A particle in a polyiamond of 28 triangles

·· ·· ·· ·· ·· ▲A ·· ▲B ·· ·· ·· ··
·· ·· ▲C ▼D ▲E ▼F ▲G ▼H ▲I ▼J ▲K ▼L
▼M ▲N ▼O ▲P ▼Q ▲R ▼S ▲T ▼U ▲V ▼W ··
·· ·· ·· ·· ·· ▼X ·· ▼Y ▲Z ▼a ▲b ··

These equilateral triangles of side 1 are joined along their common edges. Bound the lowest eigenvalue λ₁ of the continuum −∇² with hard walls. How fast do the bounds converge?

Bounds are rounded outwards (lower ones down, upper ones up), and the tabulated levels μ are rounded down. Gaps and errors come from the printed numbers.

The area is 7√3, so Faber–Krahn gives λ₁ ≥ 1.498. Along the three lattice directions, chord lengths ℓ are at most (6, 4, 3) in S, T, U and V; (5, 4, 3) in F, G, H and I; (6, 3, 3) in Q and R. Each chord costs at least π²/ℓ², |∇ψ|² is 2/3 of the three squared derivatives' sum, and no triangle, listed or not, has a smaller Σ1/ℓ² than the first, so λ₁ ≥ (2π²/3)(1/36 + 1/16 + 1/9) ≥ 1.325.

Crouzeix–Raviart functions are linear on each triangle and match only at edge midpoints. Their lowest level μ obeys μu = 16u − 4s, where s sums u over the other edges of an edge's two triangles. By Collatz–Wielandt, the largest s/u for any positive u on the 32 inner edges bounds μ from below:

edge | u | s | s/u ≤
AF | 36 | 55 + 72 = 127 | 3.528
BH | 41 | 76 + 67 = 143 | 3.488
CD | 13 | 11 + 34 = 45 | 3.462
CO | 11 | 13 + 9 + 16 = 38 | 3.455
DE | 34 | 13 + 55 + 52 = 120 | 3.530
EF | 55 | 36 + 34 + 52 + 72 = 194 | 3.528
EQ | 52 | 34 + 55 + 36 + 58 = 183 | 3.520
FG | 72 | 36 + 55 + 76 + 87 = 254 | 3.528
GH | 76 | 41 + 72 + 87 + 67 = 267 | 3.514
GS | 87 | 72 + 76 + 76 + 83 = 307 | 3.529
HI | 67 | 41 + 76 + 46 + 72 = 235 | 3.508
IJ | 46 | 67 + 72 + 23 = 162 | 3.522
IU | 72 | 67 + 46 + 77 + 64 = 254 | 3.528
JK | 23 | 46 + 13 + 21 = 80 | 3.479
KL | 13 | 23 + 21 = 44 | 3.385
KW | 21 | 23 + 13 + 36 = 72 | 3.429
MN | 3 | 9 | 3.000
NO | 9 | 11 + 3 + 16 = 30 | 3.334
OP | 16 | 11 + 9 + 36 = 56 | 3.500
PQ | 36 | 52 + 16 + 58 = 126 | 3.500
QR | 58 | 52 + 36 + 76 + 38 = 202 | 3.483
RS | 76 | 87 + 58 + 38 + 83 = 266 | 3.500
RX | 38 | 58 + 76 = 134 | 3.527
ST | 83 | 87 + 76 + 77 + 52 = 292 | 3.519
TU | 77 | 72 + 83 + 52 + 64 = 271 | 3.520
TY | 52 | 83 + 77 + 22 = 182 | 3.500
UV | 64 | 72 + 77 + 36 + 40 = 225 | 3.516
VW | 36 | 21 + 64 + 40 = 125 | 3.473
Va | 40 | 64 + 36 + 23 + 18 = 141 | 3.525
YZ | 22 | 52 + 23 = 75 | 3.410
Za | 23 | 40 + 22 + 18 = 80 | 3.479
ab | 18 | 40 + 23 = 63 | 3.500

So μ ≥ 16 − 4×60/17 = 32/17, from DE. Liu's bound 1/λ₁ ≤ 1/μ + (0.1893h)² allows for what such functions miss on triangles of side h. With h = 1 it gives λ₁ ≥ 1.763. From above, take a continuous piecewise linear ψ with these values on the lattice with h = 1/2, where dots lie on the wall:

                         ·       ·
                       ·   ·   ·   ·
             ·   ·   ·   4   ·   5   ·   ·   ·   ·   ·
           ·   2   5   8  10  12  12  10   6   2   ·
 ·   ·   ·   2   5   9  12  16  18  17  13   6   ·
   ·   0   1   3   5   8  11  15  18  16   9   ·
     ·   ·   ·   ·   ·   4   ·  10  13   9   ·
                       ·   ·   ·   6   6   3   ·
                         ·       ·   ·   ·   ·   ·

With Σψ² = 3543 and Σψψ′ = 8856 over neighbouring pairs, λ₁ ≤ 32(10629 − 8856)/(10629 + 8856) ≤ 2.912. On finer meshes, the same two methods give:

h | edges | μ | lower | upper | gap/upper | time
1/2 | 148 | 2.3235 | 2.2761 | 2.9001 | 22% | 10 ms
1/4 | 632 | 2.4696 | 2.4560 | 2.6802 | 8.4% | 20 ms
1/8 | 2608 | 2.52658 | 2.52301 | 2.60780 | 3.3% | 40 ms
1/16 | 10592 | 2.54922 | 2.54831 | 2.58166 | 1.3% | 0.5 s (also bounding λ₂ to λ₅)

Given λ₂ ≥ 4.04 from the last mesh, Lehmann–Goerisch with 2793 quartic functions narrows this to 2.56474 ≤ λ₁ ≤ 2.56495.

Against λ₁ ≈ 2.56485, halving h divides the lower bound's error by 2.65, 2.60 and 2.53 in turn, and the upper bound's by 2.91, 2.69 and 2.56. The widest corners are 300°, where ψ grows as r^(3/5), so the factor should tend to 2^(6/5) = 2.30 rather than 4.